7 repelling beads joined by 10 springs

Classical beads a to g move in three dimensions. Each of the springs ab, ad, ae, bc, bf, cd, cf, cg, de, ef has the energy r²/2, and each of the 21 pairs of beads adds 1/r, r being their distance. Springs can cross. Enclose the lowest energy E₀.

Bounds are rounded outwards (lower ones down, upper ones up), the best c down, and energies in other dimensions up. Gaps come from the printed bounds.

For any w > 0, 1/r ≥ m(w) − wr²/2 with m = (3/2)w^(1/3), and equality at w = 1/r³. Giving each pair a weight w leaves Σ m(w) plus a quadratic form in the positions, with the matrix Ω = L − L(w), where L is the springs' graph Laplacian and L(w) that of the weights. So Ω ⪰ 0 proves E₀ ≥ Σ m(w).

Equal weights. The degrees are 3, 3, 4, 3, 3, 3, 1, and det(λ − L) = λ(λ − 3)(λ − 5)(λ⁴ − 12λ³ + 48λ² − 74λ + 35). Its lowest nonzero root, 0.8458, must cover the eigenvalue 7w of L(w), so w = 0.1208 (rounded down) and E₀ ≥ 15.57.

Paths. There are 10, 9, 2 pairs at graph distances D = 1, 2, 3. Try w = c/D³. By Cauchy–Schwarz a pair's r² is at most D times the sum of r² along a shortest path, so it loads each spring there by c/D², shared equally among such paths. The loads, divided by c, are
cg: 1 + 3/4 + 2/9 = 1.9722
cd: 1 + 3/4 + 1/9 = 1.8611
ab bc cf ef: 1 + 2/4 + (1/2)/9 = 1.5556
ad de: 1 + 1/4 + (1/2)/9 = 1.3056
ae bf: 1 + 1/4 = 1.25
Loads up to 1 keep Ω ⪰ 0, so c ≈ 0.5070. The unrounded c gives m ≈ 1.1961, 0.5981, 0.3987 and E₀ ≥ 18.14. Testing Ω directly allows c = 0.6102, for 19.29.

Free weights. E is convex in the Gram matrix of the beads, so its minimum in 6 dimensions is easy to find, and its unrounded distances give the best w, here rounded down.
pairs | D | r | w | m
ab ef | 1 | 1.228 | 0.54 | 1.22149
ad de | 1 | 1.097 | 0.756 | 1.36647
ae | 1 | 1.079 | 0.796 | 1.39015
bc cf | 1 | 1.179 | 0.609 | 1.27144
bf | 1 | 1.078 | 0.797 | 1.39073
cd | 1 | 1.338 | 0.417 | 1.12065
cg | 1 | 1.300 | 0.455 | 1.15371
ac ce | 2 | 1.843 | 0.159 | 0.81263
af be | 2 | 1.634 | 0.229 | 0.91770
bd df | 2 | 1.574 | 0.256 | 0.95244
bg fg | 2 | 2.325 | 0.0795 | 0.64498
dg | 2 | 2.446 | 0.0682 | 0.61285
ag eg | 3 | 3.095 | 0.0337 | 0.48451
Ω has the diagonal 0.486, 0.49, 1.592, 0.491, 0.486, 0.49, 0.25, and exact elimination finds only the positive pivots 0.486, 0.05, 0.475, 0.03, 0.003, 0.001. So E₀ ≥ 21.0114. Weights of 14 digits (<0.01 s) give 21.019012, and with the best of 150 descents in 3D,
21.019012 ≤ E₀ ≤ 21.019013.

Relative to the upper bound, the gap is 26% with equal weights, 14% with paths, 8.2% with the best c and under 0.0001% with free weights. The relaxed optimum spans 3 dimensions (numerically), with Σx² = 6.85, 1.56, 1.16 along its principal axes. The best energies found in 1D (27.4307) and in 2D (21.7839) obey the same bound.